How much do the electrons of Bk²⁺ repel?

The berkelium ion Bk²⁺ has 95 electrons and a fixed nucleus, with H = Σᵢ(−½∇ᵢ² − 97/rᵢ) + W (continuum, nonrelativistic, atomic units), where W sums 1/rᵢⱼ over 4465 pairs. Bound ⟨W⟩ and ⟨Σ1/rᵢ⟩ in an exact ground state, of energy E.

Bounds are rounded outwards (lower ones down, upper ones up). The gap and percentages come from the printed numbers.

The Hartree–Fock determinant [Rn] 5f⁹ ⁶H° gives E ≤ −29099. So for any number t, a lower bound L on H + tW gives, in the ground state, t⟨W⟩ ≥ L − E ≥ L + 29099. Smearing the 95 electrons to Gaussians of width s lowers their repulsion, and their difference from a screening charge (charges q shaped like exp(−r²/a²)) has a positive Coulomb energy. Dropping that square gives Onsager's inequality W ≥ Σᵢu(rᵢ) − D, with u(r) = maxₛ[Σq erf(r/√(a² + s²))/r − 1/(√(2π)s)] and D = ΣΣqq′/√(π(a² + a′²)). That leaves independent electrons, whose lowest levels we add up. At t = 0, (q, a) = (3.8, 0.022), (15.5, 0.081), (38.4, 0.25), (35.6, 0.81) gives D ≤ 11198.88 (the unrounded sum of self-energies near 262, 1183, 2353, 624 and cross terms near 792, 656, 188, 2556, 765, 1820). At a few radii, with one term for each Gaussian and the smeared electron's self-energy last, adding the terms as rounded:

r | best s | u(r) | screened charge 97 − ru
0.01 | 0.011 | 165 + 213 + 173 + 50 − 36 = 565 | 91.4
0.03 | 0.016 | 112 + 203 + 172 + 50 − 25 = 512 | 81.6
0.1 | 0.035 | 38.0 + 138.1 + 163.1 + 49.3 − 11.4 = 377.1 | 59.3
0.3 | 0.082 | 12.7 + 51.7 + 114.3 + 47.2 − 4.9 = 221.0 | 30.7
1 | 0.29 | 3.80 + 15.50 + 38.39 + 32.03 − 1.38 = 88.34 | 8.7
3 | 1.2 | 1.27 + 5.16 + 12.79 + 11.83 − 0.33 = 30.72 | 4.8

Lower bounds on the filled levels of −½∇² − 97/r + u are 1s² −4154.91, 2s² −734.71, 2p⁶ −714.17, 3s² −191.02, 3p⁶ −180.38, 3d¹⁰ −159.99, 4s² −50.80, 4p⁶ −45.69, 4d¹⁰ −36.02, 4f¹⁴ −22.53, 5s² −12.10, 5p⁶ −10.01, 5d¹⁰ −6.25, 6s² −2.64, 6p⁶ −2.08, 5f⁹ −1.80, so E ≥ −18360.56 − 11198.88 ≥ −29560. That gap, 461 or 1.6% of the upper bound's size, gets divided by t, so t can't be small, while a large t distorts the atom.

The ground state's kinetic energy is |E| (virial theorem), so rescaling it gives the sharper 2|E| − t⟨W⟩ ≤ 2√(|E||L|). As |E| − √(|E||L|) grows with |E| here, 29099 may stand for |E|. The table shows both versions.

t | L | ⟨W⟩, plain | ⟨W⟩, rescaled
−1 | −44223 | ≤ 15124 | ≤ 13548
−0.7 | −39053 | ≤ 14220 | ≤ 13176
−0.5 | −35954 | ≤ 13710 | ≤ 12986
−0.3 | −33149 | ≤ 13500 | ≤ 13061
−0.2 | −31869 | ≤ 13850 | ≤ 13536
−0.15 | −31260 | ≤ 14407 | ≤ 14149
−0.07 | −30327 | ≤ 17543 | ≤ 17362
0.07 | −28847 | ≥ 3600 | ≥ 3607
0.15 | −28101 | ≥ 6653 | ≥ 6711
0.2 | −27665 | ≥ 7170 | ≥ 7260
0.3 | −26858 | ≥ 7470 | ≥ 7619
0.5 | −25485 | ≥ 7228 | ≥ 7467
0.7 | −24397 | ≥ 6717 | ≥ 7012

At t = −0.5, with u and D multiplied by 0.5, (q, a) = (2.3, 0.017), (9.7, 0.054), (30.9, 0.15), (51.9, 0.38) gives 0.5D ≤ 7773.77 (the unrounded sum of self-energies near 62.1, 348, 1270, 1414 and cross terms near 222, 266, 177, 1061, 740, 2215) and, per electron, the lower bounds 1s² −4380.67, 2s² −911.48, 2p⁶ −899.91, 3s² −320.54, 3p⁶ −313.94, 3d¹⁰ −301.32, 4s² −144.28, 4p⁶ −140.56, 4d¹⁰ −133.45, 4f¹⁴ −123.43, 5s² −78.43, 5p⁶ −76.39, 5d¹⁰ −72.52, 5f¹⁴ −67.20, 5g³ −60.94, so H + tW ≥ −28180.14 − 7773.77 ≥ −35954. Hence ⟨W⟩ ≤ 2(29099 − √(29099 × 35954))/(−0.5) ≤ 12986.

At t = 0.3, with u and D multiplied by 1.3, (q, a) = (4.4, 0.024), (16.7, 0.091), (35.7, 0.3), (18.7, 1) gives 1.3D ≤ 10607.87 (the unrounded sum of self-energies near 418, 1589, 2203, 181 and cross terms near 1145, 766, 121, 2790, 456, 938) and, per electron, the lower bounds 1s² −4068.53, 2s² −675.94, 2p⁶ −650.44, 3s² −156.50, 3p⁶ −144.15, 3d¹⁰ −120.65, 4s² −32.02, 4p⁶ −26.73, 4d¹⁰ −16.95, 5s² −4.18, 4f¹⁴ −3.96, 5p⁶ −2.52, 6s² −0.04, 5d¹⁰ −0.01, 6p⁶ −0.01, 7s² −0.01, 7p⁵ −0.01, 8s² −0.01, so H + tW ≥ −16249.15 − 10607.87 ≥ −26858. Hence ⟨W⟩ ≥ 2(29099 − √(29099 × 26858))/0.3 ≥ 7619.

So 7619 ≤ ⟨W⟩ ≤ 12986, around the determinant's 10821. The width is 50% of that value and 12 times the energy gap, and rescaling removed 11% of the plain interval. The virial theorem also gives 97⟨Σ1/rᵢ⟩ = ⟨W⟩ + 2|E|, so ⟨Σ1/rᵢ⟩ is between (7619 + 58198)/97 ≥ 678 and (12986 + 59120)/97 ≤ 744. The determinant has 2 × 96.4 + 2 × 22.9 + 6 × 23.0 + 2 × 9.1 + 6 × 9.0 + 10 × 9.0 + 2 × 4.2 + 6 × 4.1 + 10 × 3.9 + 14 × 3.7 + 2 × 2.0 + 6 × 1.9 + 10 × 1.7 + 9 × 1.2 + 2 × 0.8 + 6 × 0.7 ≈ 712, subshell by subshell. The ratio of repulsion to nuclear attraction, ⟨W⟩/(⟨W⟩ + 2|E|), lies between 0.114 and 0.183.